Is the CCSD density matrix that of any state? HAlAsH with Al–As at 3.8 Å, (8e, 8o)

The model geometry is planar Cs, with these bond lengths in Å: Al–As 2.23; Al–H1 1.57; As–H2 1.70. Angles: As–Al–H1 180°, H2–As–Al 63°. From there Al–As is set to 3.8 Å, the pieces moving rigidly. H is the Coulomb Hamiltonian of 8 electrons in the 8 natural orbitals of a ¹A′ CASSCF/cc-pVDZ solution, with 20 inner orbitals (15 a′, 5 a″) kept full. This finite model is defined by its integrals in double precision, and its lower bounds say nothing about the continuum.

Orbitals (Cs labels; main atomic weights; outer means beyond the valence shells):
1 (a′): As 4s
2 (a′): σ(As–H2); As 4p 53%, H2 1s 43%
3 (a′): σ(Al–As); Al 3s 47%, Al 3p 30%
4 (a″): π(Al–As); As 4p 88%, Al 3p 12%
5 (a′): σ*(Al–As); As 4p 81%, Al 3s 12%
6 (a″): π*(Al–As); Al 3p 86%, As 4p 12%
7 (a′): σ*(As–H2); H2 1s 48%, As 4p 46%
8 (a′): outer As d

The determinant Φ with occupations |22220000⟩ lies at −2477.0788 hartree. E is H's lowest singlet eigenvalue, in millihartree (mEh) from there, and −E will be called the correlation energy. Which positivity conditions do the CCSD moments break, and does that take the CCSD energy below E?

Energy bounds are rounded outwards (lower ones down, upper ones up), and the Hartree–Fock, MP2, CCSD and CCSD(T) energies towards E. The bounds' gaps, and the percentages that follow, come from the printed numbers.

⟨H⟩ is linear in the one- and two-electron density matrices (the moments), so its minimum under conditions that every state obeys is a lower bound, here certified in interval arithmetic. The minimizing moments are called the optimum. With annihilators a, occupations n = a†a and their total N, ⟨B†B⟩ ≥ 0 for any linear combination B of monomials aa (D), a†a† (Q) or a†a (G). For aaa (T1) or a†aa (T2), the three-electron terms cancel in ⟨B†B + BB†⟩ ≥ 0. The moments are spin-invariant, and obey the sum rules ⟨X(N − 8)⟩ = ⟨XS_z⟩ = 0 for X = 1 or a†a.

Full CI (924 ¹A′ functions) gives a state Ψ with the leading weights |22220000⟩ 0.652, |22111100⟩ 0.180, |22202000⟩ 0.055, |22020200⟩ 0.016, |20220020⟩ 0.014, |22101200⟩ 0.014. Another singlet lies only about 12 mEh higher, so an optimum may resemble a mixture of states more than Ψ. Ψ proves E ≤ −97.556 and is numerically exact, so a lower bound's gap to that is its own slack. MP2, CCSD (iterated from the CISD amplitudes) and CCSD(T) are floating-point values for the same H, on the restricted Hartree–Fock solution that Φ relaxes to. Its HOMO–LUMO gap is 0.29 hartree. In mEh from Φ, it lies at −33.543, MP2 at −65.726, CCSD at −95.664 and CCSD(T) at −97.637. Counted from Hartree–Fock, as is usual, the correlation energy would be only 64.013 mEh, and the shares of −E below would be 1.5 times as large.

The CCSD moments are symmetrized matrix elements between its left (Λ) and right states. They obey the sum rules and give its energy, but since the two states differ, squares need not be positive. Like the optima, they are uncertified. In this selection, n with no arrow counts both spins, and S is an orbital's spin.
rounded mean of | Ψ | CCSD | DQG+T1+T2 | DQG
n₁ | 1.987 | 1.989 | 1.986 | 1.971
n₂ | 1.946 | 1.948 | 1.943 | 1.934
n₃ | 1.692 | 1.754 | 1.684 | 1.681
n₄ | 1.608 | 1.633 | 1.587 | 1.561
n₅ | 0.398 | 0.379 | 0.420 | 0.449
n₆ | 0.310 | 0.243 | 0.318 | 0.322
n₇ | 0.051 | 0.047 | 0.053 | 0.062
n₈ | 0.008 | 0.007 | 0.009 | 0.019
a†₅↑a†₅↓a₄↓a₄↑ | −0.209 | −0.266 | −0.201 | −0.115
a†₇↑a†₇↓a₂↓a₂↑ | −0.144 | −0.145 | −0.144 | −0.157
a†₆↑a†₆↓a₃↓a₃↑ | −0.132 | −0.159 | −0.126 | −0.139
S₃·S₄ | −0.109 | −0.090 | −0.114 | −0.089
S₅·S₆ | −0.108 | −0.090 | −0.111 | −0.082

An eigenvalue is the least value of a condition's mean square over B with coefficients of norm 1. For the CCSD moments:
condition | eigenvalue | its operator B
D | −0.012 | 0.55 a₆↓a₅↑ − 0.55 a₆↑a₅↓ − 0.31 a₆↓a₃↑ + 0.31 a₆↑a₃↓ − 0.23 a₅↓a₄↑ + …
Q | −0.012 | 0.54 a†₃↑a†₄↓ − 0.54 a†₃↓a†₄↑ + 0.31 a†₄↑a†₅↓ − 0.31 a†₄↓a†₅↑ + 0.25 a†₃↑a†₆↓ + …
G | −0.014 | 0.56 a†₄↑a₆↑ + 0.56 a†₄↓a₆↓ + 0.34 a†₃↑a₅↑ + 0.34 a†₃↓a₅↓ − 0.21 a†₅↑a₃↑ + …
T1 | −0.019 | 0.58 a₆↓a₆↑a₄↑ − 0.49 a₆↑a₃↓a₃↑ + 0.39 a₆↑a₅↓a₃↑ − 0.29 a₆↓a₅↑a₃↑ + 0.28 a₅↓a₄↑a₃↑ + …
T2 | −0.032 | 0.40 n₆↑a₄↑ − 0.33 a†₃↓a₅↓a₄↑ − 0.24 a†₃↓a₆↑a₅↓ + 0.24 n₆↓a₄↑ − 0.22 a†₆↓a₅↓a₃↑ + …

CCSD violates D, for example on orbitals 3 [σ(Al–As)], 4 [π(Al–As)], 5 [σ*(Al–As)] and 6 [π*(Al–As)]. Take B₁ = a₄↓a₃↑, B₂ = a₄↑a₃↓ and B₃ = a₆↓a₅↑.
rounded mean of | Ψ | CCSD
B₁†B₁ = n₃↑n₄↓ | 0.7599 | 0.7751
B₂†B₂ = n₃↓n₄↑ | 0.7599 | 0.7751
B₃†B₃ = n₅↑n₆↓ | 0.1098 | 0.0822
B₁†B₂ = a†₃↑a†₄↓a₄↑a₃↓ | −0.0724 | −0.0603
B₁†B₃ = a†₃↑a†₄↓a₆↓a₅↑ | 0.2265 | 0.2340
B₂†B₃ = a†₃↓a†₄↑a₆↓a₅↑ | −0.1362 | −0.1214
For B = 2B₁ − B₂ − 7B₃, the last column gives ⟨B†B⟩ = 4×0.7751 + 0.7751 + 49×0.0822 + 4×0.0603 − 28×0.2340 − 14×0.1214 = −0.1071, against 1.2205 in Ψ.

CCSD violates Q, for example on orbitals 4 [π(Al–As)], 5 [σ*(Al–As)] and 6 [π*(Al–As)]. Take B₁ = a†₅↑a†₅↓, B₂ = a†₄↑a†₆↓ and B₃ = a†₄↑a†₄↓.
rounded mean of | Ψ | CCSD
B₁†B₁ = (1−n₅↑)(1−n₅↓) = 1 − n₅↑ − n₅↓ + n₅↑n₅↓ | 0.6979 | 0.7197
B₂†B₂ = (1−n₄↑)(1−n₆↓) = 1 − n₄↑ − n₆↓ + n₄↑n₆↓ | 0.1366 | 0.1581
B₃†B₃ = (1−n₄↑)(1−n₄↓) = 1 − n₄↑ − n₄↓ + n₄↑n₄↓ | 0.0945 | 0.0978
B₁†B₂ = a₅↓a₅↑a†₄↑a†₆↓ = a†₄↑a†₆↓a₅↓a₅↑ | 0.0174 | 0.0086
B₁†B₃ = a₅↓a₅↑a†₄↑a†₄↓ = a†₄↑a†₄↓a₅↓a₅↑ | −0.2092 | −0.2661
B₂†B₃ = −(1 − n₄↑)a†₄↓a₆↓ | −0.0420 | −0.0234
For B = 2B₁ + B₂ + 6B₃, the last column gives ⟨B†B⟩ = 4×0.7197 + 0.1581 + 36×0.0978 + 4×0.0086 − 24×0.2661 − 12×0.0234 = −0.0751, against 0.8750 in Ψ.

CCSD violates G, for example on orbitals 3 [σ(Al–As)], 4 [π(Al–As)], 5 [σ*(Al–As)] and 6 [π*(Al–As)]. Take B₁ = a†₄↑a₅↓, B₂ = a†₃↑a₆↓ and B₃ = a†₃↑a₄↓.
rounded mean of | Ψ | CCSD
B₁†B₁ = (1−n₄↑)n₅↓ = n₅↓ − n₄↑n₅↓ | 0.1453 | 0.1543
B₂†B₂ = (1−n₃↑)n₆↓ = n₆↓ − n₃↑n₆↓ | 0.1048 | 0.0923
B₃†B₃ = (1−n₃↑)n₄↓ = n₄↓ − n₃↑n₄↓ | 0.0443 | 0.0411
B₁†B₂ = a†₅↓a₄↑a†₃↑a₆↓ = −a†₃↑a†₅↓a₆↓a₄↑ | −0.0904 | −0.1151
B₁†B₃ = a†₅↓a₄↑a†₃↑a₄↓ = −a†₃↑a†₅↓a₄↓a₄↑ | 0.0169 | 0.0100
B₂†B₃ = (1 − n₃↑)a†₆↓a₄↓ | 0.0035 | 0.0138
For B = 3B₁ + 4B₂ − 2B₃, the last column gives ⟨B†B⟩ = 9×0.1543 + 16×0.0923 + 4×0.0411 − 24×0.1151 − 12×0.0100 − 16×0.0138 = −0.0733, against 0.7333 in Ψ.

CCSD violates T1, for example on orbitals 3 [σ(Al–As)], 4 [π(Al–As)] and 6 [π*(Al–As)]. Take B₁ = a₆↑a₄↓a₄↑ and B₂ = a₆↑a₃↓a₃↑ (braces are anticommutators).
rounded mean of | Ψ | CCSD
{B₁†, B₁} = n₄↑n₄↓n₆↑ + (1−n₄↑)(1−n₄↓)(1−n₆↑) = 1 − n₄↑ − n₄↓ − n₆↑ + n₄↑n₄↓ + n₄↑n₆↑ + n₄↓n₆↑ | 0.0734 | 0.1127
{B₂†, B₂} = n₃↑n₃↓n₆↑ + (1−n₃↑)(1−n₃↓)(1−n₆↑) | 0.0268 | 0.0013
{B₁†, B₂} = [n₆↑ + (1−n₆↑)]a†₄↑a†₄↓a₃↓a₃↑ = a†₄↑a†₄↓a₃↓a₃↑ | 0.0355 | 0.0261
In the last column the cross term's size exceeds the Cauchy–Schwarz limit √(0.1127×0.0013) = 0.0121. For B = B₁ − 3B₂, ⟨B†B + BB†⟩ = 0.1127 + 9×0.0013 − 6×0.0261 = −0.0322, against 0.1016 in Ψ.

CCSD violates T2, for example on orbitals 3 [σ(Al–As)], 5 [σ*(Al–As)] and 6 [π*(Al–As)]. Take B₁ = a†₆↓a₅↑a₃↑ and B₂ = a†₅↓a₆↑a₃↑.
rounded mean of | Ψ | CCSD
{B₁†, B₁} = n₃↑n₅↑(1−n₆↓) + (1−n₃↑)(1−n₅↑)n₆↓ = n₆↓ + n₃↑n₅↑ − n₃↑n₆↓ − n₅↑n₆↓ | 0.079 | 0.117
{B₂†, B₂} = n₃↑(1−n₅↓)n₆↑ + (1−n₃↑)n₅↓(1−n₆↑) | 0.028 | 0.001
{B₁†, B₂} = −[n₃↑ + (1−n₃↑)]a†₅↑a†₅↓a₆↓a₆↑ = −a†₅↑a†₅↓a₆↓a₆↑ | −0.036 | −0.030
In the last column the cross term's size exceeds the Cauchy–Schwarz limit √(0.117×0.001) = 0.011. For B = B₁ + 3B₂, ⟨B†B + BB†⟩ = 0.117 + 9×0.001 − 6×0.030 = −0.054, against 0.115 in Ψ.

The lower bounds L are:
conditions | L | gap over −E | seconds
DQ | −581.399 | 496% | 0.3
DQG | −118.402 | 21% | 0.4
DQG+T1 | −106.416 | 9.1% | 1.0
DQG+T1+T2 | −98.696 | 1.2% | 5.7
Each comes with an identity ⟨H⟩ − L = a sum of squares, which holds for any moments that obey the sum rules. Split by condition, the certificates found give, in mEh:
certificate | moments | D | Q | G | T1 | T2 | rounding | ⟨H⟩ − L
DQ | Ψ | 182.100 | 301.742 | – | – | – | 0.001 | 483.843
DQ | CCSD | 180.436 | 305.299 | – | – | – | 0.000 | 485.735
DQG | Ψ | 2.724 | 3.751 | 14.371 | – | – | 0.000 | 20.846
DQG | CCSD | 2.171 | 4.010 | 16.557 | – | – | 0.000 | 22.738
DQG+T1 | Ψ | 0.729 | 0.371 | 3.342 | 4.419 | – | −0.001 | 8.860
DQG+T1 | CCSD | 0.250 | 0.226 | 5.287 | 4.989 | – | 0.000 | 10.752
DQG+T1+T2 | Ψ | 0.050 | 0.058 | 0.179 | 0.062 | 0.790 | 0.001 | 1.140
DQG+T1+T2 | CCSD | −0.530 | −0.143 | 0.108 | 0.091 | 3.505 | 0.001 | 3.032

CCSD is at least 1.892 mEh above E (about 1.9% of −E), although no state has its moments. CCSD(T) lies within the last pair of printed bounds, which do not say on which side of E it is. MP2 is at least 31.830 mEh above E (about 33% of −E).